Temple and Lehmann bounds for the Morse potential in the s wave

In the continuum in three dimensions, H = −∇² + V(r) (ħ = 1, mass ½), with V(r) = 300(12e^(−2r) − 2e^(−r)). Bound the lowest level E with ℓ = 0, using N-term polynomials in r times r e^(−0.3r) or in r² times r e^(−0.05r²) as reduced radial functions. Errors are relative to the binding energy.

Bounds are rounded outwards (lower ones down, upper ones up), and Temple's parameter ρ is rounded down. Errors and the gap come from the printed numbers.

Temple's bound, E ≥ ⟨H⟩ − σ²/(ρ − ⟨H⟩) with σ² = ⟨H²⟩ − ⟨H⟩², follows from (H − E)(H − ρ) ≥ 0. It needs a ρ above ⟨H⟩ and no higher than the rest of this sector's spectrum. A validated node count allows ρ = −12.26. For reference, node counting gives −20.26 < E < −20.24. The tables give the N-term Ritz upper bound, that state's variance and Temple bound, and Lehmann's lower bound. Brackets give errors from the middle of the node count's interval.

For u = r e^(−0.3r), Hu/u = 0.6/r − 0.09 − 600e^(−r) + 3600e^(−2r). ⟨1/r⟩ = 0.3, ⟨e^(−r)⟩ = 27/512 ≈ 0.05273438 and ⟨e^(−2r)⟩ = 27/2197 ≈ 0.01228949, so ⟨H⟩ ≈ 12.6915. The square is 0.36/r² − 0.108/r + 0.0081 − 720e^(−r)/r + 108e^(−r) + 4320e^(−2r)/r + 359352e^(−2r) − 4320000e^(−3r) + 12960000e^(−4r), so ⟨H²⟩ ≈ 0.1 − 0.03 + 0.008 − 30.4 + 5.7 + 69.0 + 4416.3 − 20000.0 + 28759.8 ≈ 13220 and σ² ≈ 13060. As ⟨H⟩ isn't below ρ, there is no lower bound yet.
With u normalized and ru added, the matrices of 1, H and H² are S ≈ [[1, 5], [5, 33.3333]], H ≈ [[12.6915, −8.12754], [−8.12754, −68.7791]] and G ≈ [[13220.4, 7154.26], [7154.26, 5587.56]]. From the unrounded entries, Ritz's equation is λ² − 52.2657λ − 112.676 ≈ 0.
N | Ritz | its σ² | its Temple bound | Lehmann
1 | 12.7 (163%) | 13100 | none | none
2 | −2.0 (90%) | 113 | none | none
3 | −4.9 (76%) | 233 | none | none
4 | −7.3 (64%) | 761 | none | none
6 | −8.5 (58%) | 2150 | none | none
8 | −9.6 (53%) | 760 | none | none
At N = 8 (80 ms), the Ritz state's innermost 1% of probability carries 90% of σ², and its outermost 1% carries under 1%.

For u = r e^(−0.05r²), Hu/u = 0.3 − 0.01r² − 600e^(−r) + 3600e^(−2r). ⟨r²⟩ = 15, ⟨e^(−r)⟩ ≈ 0.06863722 and ⟨e^(−2r)⟩ ≈ 0.01388385, so ⟨H⟩ ≈ 8.94953. The square is 0.09 − 0.006r² + 0.0001r⁴ − 360e^(−r) + 12r²e^(−r) + 362160e^(−2r) − 72r²e^(−2r) − 4320000e^(−3r) + 12960000e^(−4r), so ⟨H²⟩ ≈ 0.1 − 0.1 + 0.04 − 24.7 + 4.1 + 5028.2 − 2.1 − 20214.6 + 26917.5 ≈ 11708 and σ² ≈ 11630. As ⟨H⟩ isn't below ρ, there is no lower bound yet.
Adding r²u gives S ≈ [[1, 15], [15, 375]], H ≈ [[8.94953, −98.6696], [−98.6696, −1537.8]] and G ≈ [[11708.4, 6104.36], [6104.36, 20645.9]]. From the unrounded entries, Ritz's equation is λ² − 31.8558λ − 156.655 ≈ 0.
N | Ritz | its σ² | its Temple bound | Lehmann
1 | 9.0 (144%) | 11600 | none | none
2 | −4.3 (79%) | 259 | none | none
3 | −7.7 (62%) | 143 | none | none
4 | −10.6 (48%) | 110 | none | none
6 | −14.218 (30%) | 320.0 | −178 (779%) | −129 (537%)
8 | −15.4549 (24%) | 707.6660 | −237 (1070%) | −117.5 (480%)
At N = 8 (2.3 s), the Ritz state's innermost 1% of probability carries 92% of σ², and its outermost 1% carries under 1%.

With ρ = −12.26, the tables give at best −117.5 ≤ E ≤ −15.4549, a gap of 504%.